Two bosons in a one-dimensional trap with a point barrier

Two identical bosons A of mass 1 move on a continuous line, each in a harmonic trap with ħ = ω = 1, at whose centre sits a fixed point barrier B. Pairs repel by gδ(x − x′), with g(AA) = 0.5 and g(AB) = 2. E is the lowest level of odd parity.

Bounds are rounded outwards (lower ones down, upper ones up). Gaps come from the printed numbers.

In mass-scaled coordinates this is a plane oscillator, where a pair of reduced mass μ makes a δ line of strength γ = g√μ: 0.5√(1/2) = 0.35355 for AA and 2√1 = 2.0000 for AB. Each ordering fills a wedge of angle φ, with cos²φ = (1/2) × 1/1² = 1/2 (45.00°) for AAB and φ = 90° for ABA. Free levels are 2, 4, 4, 6, 6, 6, 8, 8, …, and hard cores on all three pairs give 1 + 180°/45.00° in AAB, so 2 ≤ E ≤ 5.

In the free state with (1, 0) quanta along and across AA, √π V = 0.35355 + 2 × 2.0000 × 1/2 ≈ 2.354, so first order estimates 2 + 2.354/√π = 3.328.

Weinstein weakens each line by letting it act on only n Hermite modes. With G their free resolvent, each negative eigenvalue of 1/γ + G(ε) is a level lifted above ε. Take ε = 2.8 and the mode x exp(−x²/2), which leaves 1.3 for the motion across. On one line G = Γ(−0.4)/2Γ(0.1) = −0.19567. Between lines whose directions differ by θ, √π G = Σⱼ C(2j, j) 4⁻ʲ cos²ʲ⁻¹θ (cos²θ − 2j sin²θ)/(2j + 2 − ε):
AA and AB, θ = 45.00°: √(1/2) × [−1/0.8 − (1/4)/1.2 − (9/32)/3.2 − (25/128)/5.2 − (245/2048)/7.2 + …], so the whole series gives G = −0.64407
AB and the other AB, θ = 180° − 90.00°: G = 0 at a right angle.
On AA and the normalized sum of the AB modes (whose coupling to AA gains √2), 1/γ + G = [[2.82843 − 0.19567, −0.91085], [−0.91085, 0.50000 − 0.19567 + 0]], with eigenvalues −0.0096 and 2.95. Of one free level under 2.8, none can stay, so E ≥ 2.8. At 2.85, [[2.686, −0.876], [−0.876, 0.358]] lifts zero of one, too few.

Rayleigh–Ritz with polynomials in each wedge's polar coordinates gives upper bounds. Gaps are relative to the shift from 2, about 0.822.
n | trial functions | lower | upper | gap | time
1 | 4 | 2.80 | 2.97 | 21% | 70 ms
2 | 12 | 2.8208 | 2.8227 | 0.23% | 80 ms
4 | 40 | 2.82203 | 2.82220 | 0.021% | 90 ms
8 | 84 | 2.822172 | 2.822195 | 0.0028% | 0.14 s
16 | 180 | 2.8221913 | 2.8221949 | 0.00044% | 0.38 s
32 | 288 | 2.82219429 | 2.82219488 | 7.2×10⁻⁵% | 0.96 s
So 2.82219429 ≤ E ≤ 2.82219488. Eight modes give 2.583 without AA (whose trial ⟨V⟩ is 0.212) and 2.174 without AB (whose trial ⟨V⟩ is 0.305).

The same methods enclose the other low levels of this symmetry.
level | free | bounds (lower at n = 8) | all cores hard
second | 4 | [4.515987, 4.515992] | 1 + 360°/90.00° ≈ 5.000 in ABA
third | 4 | [4.753390, 4.753461] | 3 + 180°/45.00° ≈ 7.000 in AAB
fourth | 6 | [6.440842, 6.440852] | 3 + 360°/90.00° ≈ 7.000 in ABA
fifth | 6 | [6.609326, 6.609349] | 5 + 180°/45.00° ≈ 9.000 in AAB
sixth | 6 | [6.70932, 6.70947] | 1 + 360°/45.00° ≈ 9.000 in AAB

Scaling all couplings:
g(AA), g(AB) | lower at n = 16 | upper
0.05, 0.2 | 2.1252141 | 2.1252142
0.25, 1 | 2.5074110 | 2.5074120
1, 4 | 3.2165654 | 3.2165735
5, 20 | 4.2647557 | 4.2647617